Exactly solvable pieces for the spin-3/2 Heisenberg model on the doubled tungsten carbide net, J = (1, 1)

Spins 3/2 sit on the infinite doubled tungsten carbide net (two copies, or layers, joined site by site). Its 3D cell has four sites (A1 to A4), and A3(−1,0,0) is A3 shifted by (−1,0,0) cells. Each cell's 14 bonds form two symmetry classes:
class 1, J₁ = 1: A1–A3, A1–A3(−1,0,0), A1–A3(0,1,0), A1–A3(0,0,1), A1–A3(−1,0,1), A1–A3(0,1,1), A2–A4, A2–A4(−1,0,0), A2–A4(0,1,0), A2–A4(0,0,1), A2–A4(−1,0,1), A2–A4(0,1,1) (in a layer, making separate nets)
class 2, J₂ = 1: A1–A2, A3–A4 (rungs, making dimers)
H = Σ J Sᵢ·Sⱼ counts each bond once, with ħ = 1. Bound the ground-state energy per site, e.

Decimal bounds are rounded outwards (lower ones down, upper ones up). Gaps and percentages come from the printed numbers.

Let cₖ be the mean of ⟨S·S⟩ over class k. The classes have 3 and 1/2 bonds per site, so e = 3c₁ + (1/2)c₂. An operator inequality on a small piece, averaged over its symmetry copies, constrains c₁ and c₂ in any state. Minimizing e under such constraints gives a lower bound. A piece's sites are numbered as listed, and a sum of spins shares its letter with its quantum number.

Single bonds allow −15/4 ≤ c₁, c₂ ≤ 9/4, so e ≥ −105/8, with the optimum c = (−15/4, −15/4).

Stars.
(a) On the seven-arm star {A1, A2, A3, A3(−1,0,0), A3(0,1,0), A3(0,0,1), A3(−1,0,1), A3(0,1,1)}, K = S₂+…+S₈ and T = S₁+K give S₁·K = (1/2)T(T+1) − (1/2)K(K+1) − 15/8, with minimum −69/4 at (K, T) = (21/2, 9) (next −63/4 at (19/2, 8), then −57/4 at (17/2, 7)). Its bonds 1–3, 1–4, 1–5, 1–6, 1–7, 1–8 (class 1) and 1–2 (class 2) give 6c₁ + c₂ ≥ −69/4, which the last optimum's −105/4 violates.
By (a), e = (1/2)(6c₁ + c₂) ≥ −69/8, now at c = (−5/2, −9/4).

Complete multipartite pieces.
(b) On the square {A1, A4, A2, A3} (opposite corners first), K = S₁+S₂, L = S₃+S₄ and T = K+L give K·L = (1/2)T(T+1) − (1/2)L(L+1) − (1/2)K(K+1), with minimum −12 at (K, L, T) = (3, 3, 0) (next −11 at (3, 3, 1)). Its bonds 1–4, 2–3 (class 1) and 1–3, 2–4 (class 2) give 2c₁ + 2c₂ ≥ −12, which the last optimum's −19/2 satisfies.
They gain nothing, as c = (−5/2, −9/4) still satisfies both inequalities kept for these pieces. The other is 6c₁ ≥ −33/2, from equal weights on the complete bipartite graph of 2 + 3 sites {A1, A1(0,0,1), A3(0,0,1), A3(−1,0,1), A3(0,1,1)}.

Trial states give upper bounds.
Put A2 and A3 down and A1 and A4 up in every cell. Then 12 of 12 and 2 of 2 bonds are antiparallel, so c = (−9/4, −9/4) and e ≤ −63/8 = −7.875.
On each antiparallel bond, with i up and j down, now apply exp(−2iθ SˣᵢSʸⱼ), and write s = sin θ, u = cos θ. These gates commute, and a partner of spin S shortens a site's mean spin by u^(2S). Summing 2S over a site's partners gives m = 21. With g = uᵐ⁻¹, a gated bond's ⟨S·S⟩ is multiplied by gᵢgⱼ + s(gᵢ + gⱼ):
  c₁ = −(9/4)u⁴⁰ − (9/2)su²⁰
  c₂ = −(9/4)u⁴⁰ − (9/2)su²⁰
At s = 0.05, c ≈ (−2.35957, −2.35957) and e ≤ −8.2584.

Each row keeps the pieces above it, except in the last column. Gaps run from the exact fractions above to the −8.2584 of the gated state, relative to its magnitude.
pieces added | inequalities kept for these pieces (the strongest for each left side) | e ≥ | gap | e ≥ from these and single bonds
single bonds | 4 | −13.1250 | 59% | −13.1250
stars | 5 | −8.6250 | 4.4% | −8.6250
complete multipartite pieces | 2 | −8.6250 | 4.4% | −9.8750
The last column also rests on:
  for complete multipartite pieces, e = (1/4)(2c₁ + 2c₂) + (5/12)(6c₁) ≥ −3 − 55/8 = −79/8
Of the inequalities kept in all rows together, four aren't printed above, as no bound in the table needs them.

So −8.6250 ≤ e ≤ −8.2584. With e ≤ −8.2584, single bonds and the lettered inequalities force −3.250 ≤ c₁ ≤ −2.127.

Varying J₂ alone also uses:
  6c₁ ≥ −15, from equal weights on the six-arm star {A1, A3, A3(−1,0,0), A3(0,1,0), A3(0,0,1), A3(−1,0,1), A3(0,1,1)}
The bound is then a broken line:
J₂ | optimal c | e ≥
0 to 1 | (−5/2, −9/4) | −15/2 − (9/8)J₂
1 to 2 | (−9/4, −15/4) | −27/4 − (15/8)J₂